The magnetization curve of the spin-(3/2, 2) Heisenberg chain

Each cell n ∈ ℤ has spins aₙ and bₙ of lengths 3/2 and 2 (ħ = 1), and

H = H₀ − h Sᶻ_total, with H₀ = Σₙ [aₙ·bₙ + bₙ·aₙ₊₁].

Bound M, the ground state's Sᶻ per cell, for h ≥ 0.

Bounds on energies, M and h are rounded outwards (lower ones down, upper ones up). Widths come from the printed bounds.

Let e(h) be the ground-state energy per cell. At h = 1.8, the translates of

K = 0.7 a₁·b₁ + 0.3 a₂·b₂ + b₁·a₂ − 0.7 aᶻ₁ − 1.1 aᶻ₂ − 1.6 bᶻ₁ − 0.2 bᶻ₂

add up to H. The lowest sectors of K begin at −8.179 for total Sᶻ = 0 (60 states), −8.444 for 1 (56), −8.443 for 2 (46) and −8.153 for 3 (33). So e(1.8) ≥ −8.444.

Below, L ≤ e comes in the same way from clusters of up to five spins, with the best added operator that cancels between translates. These are separate certificates, which are not printed, and L(1.8) = −8.275 improves on the bound from K. A matrix-product state with ⟨H₀⟩ ≤ ε and magnetization m (both rounded safely) gives e ≤ U = ε − hm, rounded up. Reversing all spins shows that M ≥ 0 for h > 0. A ground state at h is a trial state at h′, so (h′ − h)M ≤ U(h) − L(h′), and the best h′ on each side gives the last column. A cluster certificate proves M = 3.5 for h > 7.001.

h | ε | m | U | L | proved M
0 | −7.2507 | 0.5 | −7.2507 | −7.484 | within ±0.57
0.6 | −7.2507 | 0.5 | −7.5507 | −7.657 | 0.11 to 0.61
1.2 | −7.2507 | 0.5 | −7.8507 | −7.933 | 0.32 to 0.71
1.8 | −6.9573 | 0.6787 | −8.1789 | −8.275 | 0.43 to 1.02
2.4 | −6.3393 | 0.9731 | −8.6747 | −8.788 | 0.66 to 1.33
3 | −5.5454 | 1.2671 | −9.3467 | −9.468 | 0.93 to 1.62
3.6 | −4.5622 | 1.565 | −10.1962 | −10.318 | 1.21 to 1.91
4.2 | −3.3855 | 1.8667 | −11.2256 | −11.337 | 1.51 to 2.18
4.8 | −2.011 | 2.1721 | −12.437 | −12.533 | 1.83 to 2.48
5.4 | −0.4294 | 2.4821 | −13.8327 | −13.92 | 2.16 to 2.78
6 | 1.3773 | 2.799 | −15.4167 | −15.5 | 2.49 to 3.07
6.6 | 3.4521 | 3.1281 | −17.1933 | −17.256 | 2.82 to 3.35
7.2 | 6 | 3.5 | −19.2 | −19.2 | 3.5

The trial states stay at m ≈ 1/2 (1/7 of saturation) from h = 0 to 1.2, but with U − L up to 0.2333 there, M is held only loosely. The trial state at h = 0 has, averaged over n, ⟨aᶻₙ⟩ = −1.033, ⟨bᶻₙ⟩ = 1.533, ⟨aₙ·bₙ⟩ = −3.625 and ⟨bₙ·aₙ₊₁⟩ = −3.625.

At h = 0.6, the rows 0 and 1.8 give (−7.484 + 7.5507)/0.6 ≤ M ≤ (−7.5507 + 8.275)/1.2. That interval depends on the cluster (a run of sites in the order a₁, b₁, a₂, …) as follows. The row a₁…b₂ beats the −8.444 of K on the same cluster, because K has only simple weights and no other added operator.

best of up to three clusters of each length, by the sum of both L | L(0) | L(1.8) | M(0.6) | width, as a part of saturation | time
b₁a₂b₂ | −7.50001 | −8.927 | 0.08 to 1.15 | 31% | 0.1 s
a₁…b₂ | −7.50001 | −8.402 | 0.08 to 0.71 | 18% | 0.5 s
first table (up to 5 spins) | −7.484 | −8.275 | 0.11 to 0.61 | 14% | 9 s

The rounded table can't prove an exactly flat plateau, but it limits how wide one can be. A state of magnetization M has ⟨H₀⟩ ≥ L + hM for every row of the first table. To be a ground state it must lie at or below every trial energy, which is possible only between the fields listed here for chosen values of M.

M | ⟨H₀⟩ ≥ | lowest h | highest h
1/2 | −7.333 | 0 | (−6.3393 + 7.333)/(0.9731 − 0.5) ≤ 2.11
3/2 | −4.918 | (−4.918 + 6.3393)/(1.5 − 0.9731) ≥ 2.69 | (−3.3855 + 4.918)/(1.8667 − 1.5) ≤ 4.18
5/2 | −0.42 | (−0.42 + 2.011)/(2.5 − 2.1721) ≥ 4.85 | (1.3773 + 0.42)/(2.799 − 2.5) ≤ 6.02